Nucleation of superconductivity in a film in a stepped magnetic field

The linearized Ginzburg–Landau operator H = −∂²/∂x² + (−i∂/∂y − A(x))² + V(x) acts in the continuum strip, with ∂ψ/∂x = 0 at x = 0 and ψ = 0 at x = 1.5. The field B = A′ is 1 for 0 < x < 0.5 and 0.5 for 0.5 < x < 1.5, and A(0) = 0. V is 0.5 for 0 < x < 0.5, and otherwise 0. Enclose E, the bottom of the spectrum.

Bounds are rounded outwards (lower ones down, upper ones up), and the parabolas' minima are rounded down. Gaps come from the printed numbers.

Here A = x and ½x + 0.25 in turn. For ψ = e^(iky)f(x), the potential for f is (A − k)² + V, with lowest level E(k).

From above, take f = 9 − 4x² on 0 < x < 1.5.
x | ∫f² | ∫f′² | ∫Af² | ∫A²f²
0 to 0.5 | 188/5 | 8/3 | 217/24 | 103/35
0.5 to 1.5 | 136/5 | 208/3 | 262/15 | 1208/105
The best k is ⟨A⟩ ≈ 0.40908, with energy 1.1111 + 0.2230 − 0.1673 + 0.2901 (the last from V), so E ≤ 1.457.

A ranges from 0 to 1, and beyond those k the potential only rises. In between, E(k) − k² is a minimum of functions linear in k, so it's concave and lies above its chords. Fine step potentials bound E(k) at each node:
k | E(k) ≥ | parabola below E back to the last node (rounded) | its minimum
0 | 1.609 | – | –
0.4 | 1.450 | k² − 0.7975k + 1.6090 | 1.449 at 0.40
1 | 1.797 | k² − 0.8217k + 1.6187 | 1.449 at 0.41
The weakest stretch, 0.4 to 1, gives E ≥ 1.449.

Finite elements at k = 0.404 give E ≤ 1.450199. Adding nodes where the bound is weakest, with each E(k) bounded to five places:
nodes | weakest k | lower | gap/max abs(B) | seconds
2 | 0.41 | 1.4445 | 0.0057 | 0.04
4 | 0.40 | 1.450159 | 4.0e-5 | 0.06
With 4 nodes, the parabolas stay above the unrounded upper bound outside [0, 0.5], so any minimizing k lies there.

At k = 0.404, ⟨x⟩ ≈ 0.46, ⟨(A − k)²⟩ ≈ 0.0541 and E″ ≈ 2.0, and the regions hold 0.5893 and 0.4107 of the state (uncertified).